The magnetization curve of the spin-(½, 1, 3/2) Heisenberg chain with pendant triangles

Each cell n ∈ ℤ has spins aₙ, bₙ and cₙ of lengths ½, 1 and 3/2 (ħ = 1), and

H = H₀ − h Sᶻ_total, with H₀ = Σₙ [aₙ·aₙ₊₁ + aₙ·bₙ + aₙ·cₙ + 0.75 bₙ·cₙ].

Bound M, the ground state's Sᶻ per cell, for h ≥ 0.

Bounds on energies, M and h are rounded outwards (lower ones down, upper ones up). Widths come from the printed bounds.

Let e(h) be the ground-state energy per cell. At h = 0.8, the translates of

K = a₁·a₂ + a₁·b₁ + a₁·c₁ + 0.75 b₁·c₁ − 0.75 aᶻ₁ − 0.05 aᶻ₂ − 0.8 bᶻ₁ − 0.8 cᶻ₁

add up to H. The lowest sectors of K begin at −2.760 for total Sᶻ = −½ (11 states), −3.125 for ½ (11), −3.1441 for 3/2 (8) and −2.541 for 5/2 (4). So e(0.8) ≥ −3.145.

Below, L ≤ e comes in the same way from clusters of up to seven spins, with the best added operator that cancels between translates. These are separate certificates, which are not printed, and L(0.8) = −2.904 improves on the bound from K. A matrix-product state with ⟨H₀⟩ ≤ ε and magnetization m (both rounded safely) gives e ≤ U = ε − hm, rounded up. Reversing all spins shows that M ≥ 0 for h > 0. A ground state at h is a trial state at h′, so (h′ − h)M ≤ U(h) − L(h′), and the best h′ on each side gives the last column. A cluster certificate proves M = 3 for h > 4.792.

h | ε | m | U | L | proved M
0 | −2.7344 | 0 | −2.7344 | −2.759 | within ±0.069
0.4 | −2.7344 | 0 | −2.7344 | −2.762 | 0 to 0.43
0.8 | −2.1082 | 0.9521 | −2.8698 | −2.904 | 0.26 to 1.07
1.2 | −2.0697 | 1 | −3.2697 | −3.297 | 0.91 to 1.45
1.6 | −0.7272 | 1.9197 | −3.7987 | −3.848 | 1.25 to 2.17
2 | −0.1289 | 2.2427 | −4.6143 | −4.664 | 1.91 to 2.44
2.4 | 0.1497 | 2.3704 | −5.5392 | −5.599 | 2.18 to 2.53
2.8 | 0.363 | 2.4528 | −6.5048 | −6.561 | 2.30 to 2.61
3.2 | 0.5543 | 2.5167 | −7.4991 | −7.557 | 2.37 to 2.68
3.6 | 0.769 | 2.5798 | −8.5182 | −8.586 | 2.44 to 2.72
4 | 1.0434 | 2.6519 | −9.5642 | −9.645 | 2.50 to 2.77
4.4 | 1.4423 | 2.7466 | −10.6427 | −10.709 | 2.57 to 2.84
4.8 | 2.625 | 3 | −11.775 | −11.775 | 3

The trial energy −2.7344 exceeds L(0.4) by at most 0.0276, so M ≤ 0.0276/(0.4 − h) below 0.4. For 0 < h ≤ 0.3, this keeps M within 0 to 0.28. The trial state at h = 0 has, averaged over n, ⟨aₙ·aₙ₊₁⟩ = −0.222, ⟨aₙ·bₙ⟩ = 0.425, ⟨aₙ·cₙ⟩ = −1.062 and ⟨bₙ·cₙ⟩ = −2.500.

At h = 0.4, the rows 0 and 0.8 give (−2.759 + 2.7344)/0.4 ≤ M ≤ (−2.7344 + 2.904)/0.4. That interval depends on the cluster (a run of sites in the order a₁, b₁, c₁, a₂, …) as follows. The row a₁…a₂ beats the −3.145 of K on the same cluster, because K has only simple weights and no other added operator.

best of up to three clusters of each length, by the sum of both L | L(0) | L(0.8) | M(0.4) | width, as a part of saturation | time
a₁…a₂ | −2.87501 | −3.126 | 0 to 0.98 | 33% | 0.1 s
c₁…a₃ | −2.87501 | −3.1 | 0 to 0.92 | 31% | 0.3 s
a₁…c₂ | −2.87501 | −3.085 | 0 to 0.88 | 29% | 0.7 s
first table (up to 7 spins) | −2.759 | −2.904 | 0 to 0.43 | 14% | 6 s

The rounded table can't prove an exactly flat plateau, but it limits how wide one can be. A state of magnetization M has ⟨H₀⟩ ≥ L + hM for every row of the first table. To be a ground state it must lie at or below every trial energy, which is possible only between the fields listed here for chosen values of M.

M | ⟨H₀⟩ ≥ | lowest h | highest h
0 | −2.759 | 0 | (−2.1082 + 2.759)/0.9521 ≤ 0.69
1 | −2.097 | (−2.097 + 2.7344)/1 ≥ 0.63 | (−0.7272 + 2.097)/(1.9197 − 1) ≤ 1.49
2 | −0.648 | (−0.648 + 2.0697)/(2 − 1) ≥ 1.42 | (−0.1289 + 0.648)/(2.2427 − 2) ≤ 2.14